Five pairs in 10 random-matrix levels, with two bands

A grain has 10 twofold levels at ε₁, …, ε₁₀ = 0, 2.1, 2.6, 2.9, 3.9, 4.6, 5.5, 6.7, 7.6, 9. With b_i† creating a pair in level i and n_i = b_i†b_i = 0 or 1, H = Σ 2ε_i n_i − Σ G_ij b_i†b_j, where G_ij = 0.8 among odd levels, 0.4 among even ones and −0.3 between the two. Bound the lowest energy E of 10 electrons that are all paired (252 states).

Bounds are rounded outwards (lower ones down, upper ones up). Gaps come from the printed numbers.

The best single filling of five levels gives E ≤ 23 − 3.2 = 19.8. Second-order perturbation theory lowers that by 0.8²/3.2 + 0.8²/5.8 + 0.8²/7.4 + 0.8²/10 + … (25 terms) ≈ 0.887, to 18.913, which the bounds below show to be over E. ⟨H⟩ is linear in the positive matrix P_ij = ⟨b_i†b_j⟩ of trace 5, and a single pair's energies are ≥ −1.33, 3.32, 4.37, 5.50, …, so E ≥ 5·(−1.33) = −6.65. Yang's cap of 5·6/10 = 3 on P's eigenvalues gives E ≥ 3·(−1.33) + 2·3.32 ≥ 2.65.

Projected BCS gives E ≤ 18.280 and diagonalization gives E ≤ 18.203, a gain of 1.597 on the single filling, and gaps are shares of that. Minimizing ⟨H⟩ under more and more conditions that every state obeys (⪰ 0 marks a Gram matrix) gives lower bounds:
(1) P ⪰ 0, ⟨n_i⟩ ≤ 1 and Σ⟨n_i⟩ = 5 (55 moments, 20 ms): E ≥ 6.660, gap 723%. This optimum has |P(1,2)| = 1.00, above √((1 − ⟨n₁⟩)(1 − ⟨n₂⟩)) = √((1 − 1.00)(1 − 1.00)), which (2) forbids.
(2) Holes, ⟨b_i b_j†⟩ ⪰ 0 (55 moments, 20 ms): E ≥ 17.465, gap 46%.
(3) Positive density matrices for all 45 sets of two levels (100 moments, 0.1 s): E ≥ 17.465, no gain to these digits.
(4) ⟨n_i n_j⟩ ⪰ 0 and Σ_j ⟨n_i n_j⟩ = 5⟨n_i⟩ (100 moments, 0.1 s): E ≥ 18.046, gap 9.8%. This optimum violates (5), with the eigenvalue −0.022 at k = 7.
(5) The 20 matrices ⟨m b_i†b_j + (1 − m) b_j b_i†⟩ ⪰ 0, with m = n_k or 1 − n_k and i, j ≠ k (100 moments, 0.2 s): E ≥ 18.052, gap 9.5%.
(6) Both halves of (5) separately, with Σ_(k≠i,j) ⟨n_k b_i†b_j⟩ = 4 P_ij for i ≠ j (460 moments, 0.2 s): E ≥ 18.095, gap 6.8%.
At (5), dropping (2) gives 18.002, (3) gives 17.561 and (4) gives 17.884.

Some of the moments at some of these optima (uncertified), beside the trial states':
optimum | (1) | (2) | (4) | (6) | projected BCS | diagonalization
⟨n₁⟩ | 1.00 | 0.93 | 0.96 | 0.97 | 0.97 | 0.97
⟨n₂⟩ | 1.00 | 0.90 | 0.95 | 0.95 | 0.96 | 0.96
⟨n₃⟩ | 1.00 | 0.72 | 0.90 | 0.90 | 0.90 | 0.91
⟨n₄⟩ | 0.77 | 0.80 | 0.90 | 0.91 | 0.94 | 0.93
⟨n₅⟩ | 0.69 | 0.55 | 0.77 | 0.76 | 0.77 | 0.77
⟨n₆⟩ | 0.13 | 0.43 | 0.21 | 0.21 | 0.19 | 0.19
⟨n₇⟩ | 0.23 | 0.42 | 0.19 | 0.18 | 0.17 | 0.17
⟨n₈⟩ | 0.05 | 0.09 | 0.04 | 0.04 | 0.03 | 0.03
⟨n₉⟩ | 0.10 | 0.14 | 0.07 | 0.06 | 0.06 | 0.06
⟨n₁₀⟩ | 0.02 | 0.03 | 0.01 | 0.01 | 0.01 | 0.01
P(5,1) | 0.83 | 0.18 | 0.08 | 0.08 | 0.08 | 0.08
P(5,4) | −0.73 | −0.30 | −0.11 | −0.12 | −0.11 | −0.11
P(5,6) | −0.30 | −0.48 | −0.25 | −0.28 | −0.27 | −0.27
P(5,7) | 0.40 | 0.47 | 0.33 | 0.29 | 0.26 | 0.27
P(5,10) | −0.12 | −0.11 | −0.06 | −0.07 | −0.07 | −0.06
P's top eigenvalue | 5.00 | 2.54 | 1.63 | 1.62 | 1.54 | 1.54

So E is 18.095 to 18.203, with the lower bound from step (6), whose own certificate isn't printed. Other sectors are bounded by separate runs of step (6) and of the trial states. With levels 5 and 6 blocked by single electrons (energy 3.9 + 4.6) and four pairs in the rest, the total is 20.744 to 20.752. Breaking that pair changes the energy by 2.541 to 2.657, against 0.7 without interaction. With levels 4 and 6 blocked by single electrons (energy 2.9 + 4.6) and four pairs in the rest, the total is 20.907 to 20.928. Breaking that pair changes the energy by 2.704 to 2.833, against 1.7 without interaction.